Ground-state bootstrap of a double well coupled to three harmonic modes

On the whole of ℝ⁴, with ħ = 1, H = ½(p_x² + p_y² + p_z² + p_w²) + V and
  V = (x² − 1)² + 2(y − x²/2)² + 0.5(z − y)² + 2(w − x²/2)².
Bound the ground energy E₀ on both sides.

Bounds, including derived ones, are rounded outwards (lower ones down, upper ones up). Widths, growth factors and percentages come from the printed numbers, and keep two significant digits.

Expanded, V = 2x⁴ − 2x²y − 2x²w − 2x² + 2.5y² − yz + 0.5z² + 2w² + 1. The ground state is invariant under x → −x. The partial derivatives of V are
  V_x = 8x³ − 4xy − 4xw − 4x
  V_y = −2x² + 5y − z
  V_z = −y + z
  V_w = −2x² + 4w
Stationarity, ⟨[H, O]⟩ = 0, gives
  O = xp_x: ⟨p_x²⟩ = 8⟨x⁴⟩ − 4⟨x²y⟩ − 4⟨x²w⟩ − 4⟨x²⟩
  O = yp_y: ⟨p_y²⟩ = −2⟨x²y⟩ + 5⟨y²⟩ − ⟨yz⟩
  O = zp_z: ⟨p_z²⟩ = −⟨yz⟩ + ⟨z²⟩
  O = wp_w: ⟨p_w²⟩ = −2⟨x²w⟩ + 4⟨w²⟩
  O = p_y: −2⟨x²⟩ + 5⟨y⟩ − ⟨z⟩ = 0
  O = p_z: −⟨y⟩ + ⟨z⟩ = 0
So E₀ = ⟨ε⟩, with ε = 6x⁴ − 5x²y − 5x²w − 4x² + 5y² − 2yz + z² + 4w² + 1.

Every state has ⟨O†O⟩ ≥ 0, and the ground state also has ⟨O†[H, O]⟩ ≥ 0, as O cannot lower its energy. For O = ∂_x + W, with a polynomial W, these are ⟨P⟩ ≥ 0 and ⟨N⟩ ≥ 0, where
  P = xV_x + W² − W_x, N = ½V_xx − 2WV_x + 0.5|∇W|², and likewise in the other variables.

From below:
  O = ∂_x + 0.5x: P₁ = 8x⁴ − 4x²y − 4x²w − 3.75x² − 0.5
  O = ∂_y + 2.1y − 0.3z − 0.9x²: P₂ = 0.81x⁴ − 5.78x²y + 0.54x²z + 9.41y² − 2.26yz + 0.09z² − 2.1
  O = ∂_z − 0.3y + 0.9z − 0.3x²: P₃ = 0.09x⁴ + 0.18x²y − 0.54x²z + 0.09y² − 1.54yz + 1.81z² − 0.9
  O = ∂_w + 1.9w − x²: P₄ = x⁴ − 5.8x²w + 7.61w² − 1.9
  ε − 0.5P₁ − 0.5P₂ − 0.5P₃ − 0.5P₄ = 1.05x⁴ − 0.2x²y − 0.1x²w − 2.125x² + 0.25y² − 0.1yz + 0.05z² + 0.195w² + 3.7
This equals 2.52 + vᵀGv, where the positive pivots of G's Gaussian elimination show that it is a sum of squares:
  v = (w, z, y, x², 1), G = [0.195, 0, 0, −0.05, 0; 0, 0.05, −0.05, 0, 0; 0, −0.05, 0.25, −0.1, 0; −0.05, 0, −0.1, 1.05, −1.0625; 0, 0, 0, −1.0625, 1.18], pivots ≈ 0.20, 0.050, 0.20, 0.99, 0.036
Hence E₀ ≥ 2.52.

Give weight 1 to x and weight 2 to y, z, w and each momentum. Both conditions, for all O up to a total weight, and stationarity, for products of two such O, form a semidefinite program in the moments. Its least and greatest ⟨H⟩ bound E₀, and its duals are checked exactly. The width between the bounds is relative to the zero-point energy, E₀ − min V ≈ 3.65.

constraints | free moments | lower | upper | width | seconds
⟨V⟩ with position moments only | 14 | 0 | none | — | 0.01
weight 2, without ⟨O†[H, O]⟩ ≥ 0 | 8 | 2.70 | none | — | 0.02
weight 2 (10 operators) | 8 | 2.70 | 4.09 | 0.38 | 0.05
weight 3 (18 operators) | 24 | 3.622 | 3.90 | 0.076 | 0.09
weight 4 (54 operators) | 62 | 3.650397 | 3.65119 | 2.2×10⁻⁴ | 1
weight 5 (90 operators) | 172 | 3.6504271 | 3.6504300 | 7.9×10⁻⁷ | 9

Trial states give E₀ ≤ 3.78 (Hartree product) and E₀ ≤ 3.6504287 (26 oscillator states a variable). The bootstrap's upper bound passes the first at weight 4.

With constraints left out at weight 4, each bound's distance from the opposite end of the best interval, [3.6504271, 3.6504287], grows by the factor in brackets:

restriction | lower | upper
no product of two momenta | 3.6468 (×110) | 3.684 (×44)
no O above weight 2 mixes variables | 3.599 (×1600) | 3.88 (×300)
⟨O†O⟩ only without momenta | 3.25 (×13000) | 3.720 (×91)
⟨O†O⟩ only to weight 3 | 3.6487 (×55) | 3.6595 (×12)
no O of weight 4 acts on y | 3.65003 (×13) | 3.6562 (×7.6)

The same constraints bound other means. The further columns are uncertified.

mean of | certified at weight 4 | a loose optimum at weight 2, without ⟨O†[H, O]⟩ ≥ 0 | Hartree product state
y | [0.23664, 0.23681] | 0.53 | 0.21
z | [0.23664, 0.23681] | 0.53 | 0.21
w | [0.23664, 0.23681] | 0.53 | 0.21
x² | [0.47329, 0.47361] | 1.06 | 0.41
y² | [0.31120, 0.31131] | 0.52 | 0.27
z² | [0.61866, 0.61875] | 0.83 | 0.54
w² | [0.32620, 0.32631] | 0.53 | 0.29
x²y² | [0.18166, 0.18186] | not fixed | 0.11
zw | [0.06833, 0.06843] | 0.28 | 0.043

O = x + 0.23xy + 0.11xz + 0.25xw − 0.17x³ has zero mean, ⟨O[H, O]⟩ ≤ 0.4774 and ⟨O²⟩ ≥ 0.5145, so E₁ − E₀ ≤ 0.928 (diagonalization gives 0.845). The variance of y is at least 0.255, so the dipole sum rule makes its polarizability at least 4 × 0.255² ≥ 0.260. A Gaussian with variances 0.32, 0.22, 0.5 and 0.25, centred at (0, 0.16, 0.16, 0.16), gives E₀ ≤ 3.881, above the best upper bound by 6.3% of the zero-point energy.